The anatomy of a DQG certificate for SnH at 2.6 Å, (5e, 5o)

The bond is stretched from 1.79 to 2.6 Å. H is the Coulomb Hamiltonian of 5 electrons in the 5 natural orbitals of a ²B₂ CASSCF/def2-TZVP (core potential on Sn) solution, with 9 inner orbitals (4 a₁, 1 a₂, 2 b₁, 2 b₂) kept full. This finite model is defined by its integrals in double precision, and its lower bounds say nothing about the continuum.

Orbitals (C2v labels; main atomic weights):
1 (a₁): Sn 5sσ
2 (a₁): σ; H 1s 54%, Sn 5p 44%
3 (b₂): Sn 5pπ
4 (a₁): σ*; Sn 5p 54%, H 1s 44%
5 (b₁): Sn 5pπ

The determinant Φ with occupations |22100⟩ and unpaired spins up lies at −213.8352 hartree. E is H's lowest doublet eigenvalue, in millihartree (mEh) from there, and −E will be called the correlation energy. Which spin and symmetry blocks of the D, Q and G conditions carry the lower bound, and which squares hold its slack?

Energy bounds are rounded outwards (lower ones down, upper ones up). The gaps and percentages that follow come from the printed numbers, except the channels' shares in Φ and Ψ, which are rounded to add up to 100%.

⟨H⟩ is linear in the one- and two-electron density matrices (the moments), so its minimum under conditions that every state obeys is a lower bound, here certified in interval arithmetic. The minimizing moments are called the optimum. With annihilators a, occupations n = a†a and their total N, ⟨B†B⟩ ≥ 0 for any linear combination B of monomials aa (D), a†a† (Q) or a†a (G). For aaa (T1) or a†aa (T2), the three-electron terms cancel in ⟨B†B + BB†⟩ ≥ 0. T2′ is ⟨B†B + CC†⟩ ≥ 0, where C is of type a†aa and B adds single annihilators to it. The moments are averaged over the doublet (Φ's and Ψ's below, too), and obey the sum rules ⟨S²⟩ = 3/4 and ⟨X(N − 5)⟩ = 0 for X = 1 or a†a. So the 5 electrons form 4 singlet and 6 triplet pairs, as do the 5 holes. The singlet operators are P(p,q) = (a_p↑a_q↓ + a_q↑a_p↓)/√2, P(p,p) = a_p↑a_p↓ and C(p,q) = (a†_p↑a_q↑ + a†_p↓a_q↓)/√2, and the triplets are represented by R(p,q) = a_p↑a_q↑ and M(p,q) = a†_p↑a_q↓. Each condition thus splits into a singlet and a triplet channel, which are matrices with a row for each operator.

Full CI (18 ²B₂ functions) gives a state Ψ with the leading weights |22100⟩ 0.895, |20120⟩ 0.074, |02102⟩ 0.013, |21110⟩ 0.0096, |11102⟩ 0.0039, |00122⟩ 0.0013 and occupations 1.964, 1.833, 1.000, 0.164, 0.038. Ψ proves E ≤ −52.4036 and is numerically exact, so a lower bound's gap to that is its own slack. DQG gives E ≥ −56.20 in 0.02 s, a gap of 3.7964 mEh, or 7.2% of the correlation energy.

The multipliers found write H − L = Σ w B†B, with L the bound and w ≥ 0 in mEh, up to the sum rules and the spin average. So in Φ the squares add up to −L = 56.2 mEh. These are the largest, with the leading terms of each normalized B (all such details are uncertified).
block | terms of B that annihilate Φ | its other terms | w | ⟨B†B⟩ in Φ | product
G triplet A₁ | 0.82 M(2,4) − 0.25 M(1,2) − 0.25 M(1,4) + … | −0.23 M(4,2) + 0.11 M(3,3) + … | 327 | 0.060 | 19.6
Q singlet A₁ | 0.92 P†(1,1) + 0.29 P†(1,2) + 0.14 P†(3,3) + … | 0.15 P†(5,5) + 0.06 P†(4,4) | 495 | 0.027 | 13.4
Q singlet A₁ | 0.78 P†(2,4) + 0.52 P†(2,2) − 0.25 P†(1,4) + … | 0.16 P†(4,4) + … | 272 | 0.027 | 7.34
G singlet A₁ | 0.41 C(2,4) + 0.41 C(4,4) − 0.40 C(1,2) + … | 0.40 C(2,2) − 0.30 C(1,1) − 0.21 C(3,3) + 0.12 C(4,2) + … | 282 | 0.015 | 4.23
That is 79% of the sum.

In Ψ they add up to the gap, and the bound would be exact if every B annihilated Ψ. These are the largest there.
block | terms of B that annihilate Φ | its other terms | w | ⟨B†B⟩ in Ψ | product
G triplet A₁ | 0.82 M(2,4) − 0.25 M(1,2) − 0.25 M(1,4) + … | −0.23 M(4,2) + 0.11 M(3,3) + … | 327 | 0.0025 | 0.818
G singlet B₂ | 0.99 C(1,3) + … | 0.07 C(4,3) − 0.03 C(3,2) + … | 68.9 | 0.010 | 0.689
Q singlet A₁ | 0.92 P†(1,1) + 0.29 P†(1,2) + 0.14 P†(3,3) + … | 0.15 P†(5,5) + 0.06 P†(4,4) | 495 | 0.0011 | 0.545
Q singlet B₂ | 0.99 P†(1,3) + … | 0.06 P†(3,4) | 49.4 | 0.0097 | 0.479
That is 67% of the sum.

Each channel's share of those two sums, over all its squares before rounding, and the bound without it:
channel | rows | in Φ | in Ψ | E ≥ without it | factor on the gap
D singlet | 15 | 9% | 13% | −58.78 | ×1.68
D triplet | 10 | < 1% | < 1% | −56.20 | ×1.00
Q singlet | 15 | 37% | 28% | −71.71 | ×5.09
Q triplet | 10 | < 1% | < 1% | −56.20 | ×1.00
G singlet | 25 | 11% | 31% | −64.48 | ×3.18
G triplet | 25 | 43% | 28% | −62.30 | ×2.61

Without the Q singlet, the optimum violates Q, for example on orbitals 1 [Sn 5sσ] and 3 [Sn 5pπ]. Take B₁ = a†₁↑a†₁↓ and B₂ = a†₃↑a†₃↓.
rounded mean of | Ψ | optimum
B₁†B₁ = (1−n₁↑)(1−n₁↓) = 1 − n₁↑ − n₁↓ + n₁↑n₁↓ | 0.015 | 0.034
B₂†B₂ = (1−n₃↑)(1−n₃↓) = 1 − n₃↑ − n₃↓ + n₃↑n₃↓ | 0.000 | 0.013
B₁†B₂ = a₁↓a₁↑a†₃↑a†₃↓ = a†₃↑a†₃↓a₁↓a₁↑ | 0.000 | −0.096
In the last column the cross term's size exceeds the Cauchy–Schwarz limit √(0.034×0.013) = 0.021. For B = B₁ + B₂, ⟨B†B⟩ = 0.034 + 0.013 − 2×0.096 = −0.145, against 0.015 in Ψ.

Without the G singlet, the optimum violates G, for example on orbitals 2 [σ], 3 [Sn 5pπ] and 4 [σ*]. Take B₁ = a†₃↑a₂↑ and B₂ = a†₃↓a₄↓.
rounded mean of | Ψ | optimum
B₁†B₁ = n₂↑(1−n₃↑) = n₂↑ − n₂↑n₃↑ | 0.460 | 0.457
B₂†B₂ = (1−n₃↓)n₄↓ = n₄↓ − n₃↓n₄↓ | 0.043 | 0.042
B₁†B₂ = a†₂↑a₃↑a†₃↓a₄↓ = a†₂↑a†₃↓a₄↓a₃↑ | 0.050 | 0.156
In the last column the cross term's size exceeds the Cauchy–Schwarz limit √(0.457×0.042) = 0.139. For B = B₁ − 3B₂, ⟨B†B⟩ = 0.457 + 9×0.042 − 6×0.156 = −0.101, against 0.547 in Ψ.

Without the G triplet, the optimum violates G, for example on orbital 1 [Sn 5sσ]. For B = a†₁↑a₁↓, B†B = (1−n₁↑)n₁↓ = n₁↓ − n₁↑n₁↓ has the mean 0.003 in Ψ, but −0.018 in that optimum.

Without the D singlet, the optimum violates D, for example on orbitals 3, 5 [Sn 5pπ]. Take B₁ = a₅↓a₅↑ and B₂ = a₃↓a₃↑.
rounded mean of | Ψ | optimum
B₁†B₁ = n₅↑n₅↓ | 0.019 | −0.005
B₂†B₂ = n₃↑n₃↓ | 0.000 | −0.014
B₁†B₂ = a†₅↑a†₅↓a₃↓a₃↑ | 0.000 | −0.084
The last column's −0.014 for B₂ is already impossible, and the cross term makes it worse. For B = B₁ + B₂, ⟨B†B⟩ = −0.005 − 0.014 − 2×0.084 = −0.187, against 0.019 in Ψ.

Dropping a single symmetry block of G gives these lower bounds, and factors on the gap.
symmetry | rows | singlet | triplet
A₁ | 11 | −61.49 (×2.39) | −62.30 (×2.61)
A₂ | 2 | −56.20 (×1.00) | −56.20 (×1.00)
B₁ | 6 | −56.27 (×1.02) | −56.21 (×1.00)
B₂ | 6 | −56.67 (×1.12) | −56.20 (×1.00)

Adding three-index channels to DQG, one at a time:
added | rows | E ≥ | gap closed | seconds
T1 doublet | 40 | −53.036 | 83% | 0.03
T1 quartet | 10 | −55.60 | 16% | 0.03
T2′ doublet | 130 | −52.4345 | 99.2% | 0.06
T2′ quartet | 50 | −53.922 | 60% | 0.03
all four | 230 | −52.4295 | 99.3% | 0.1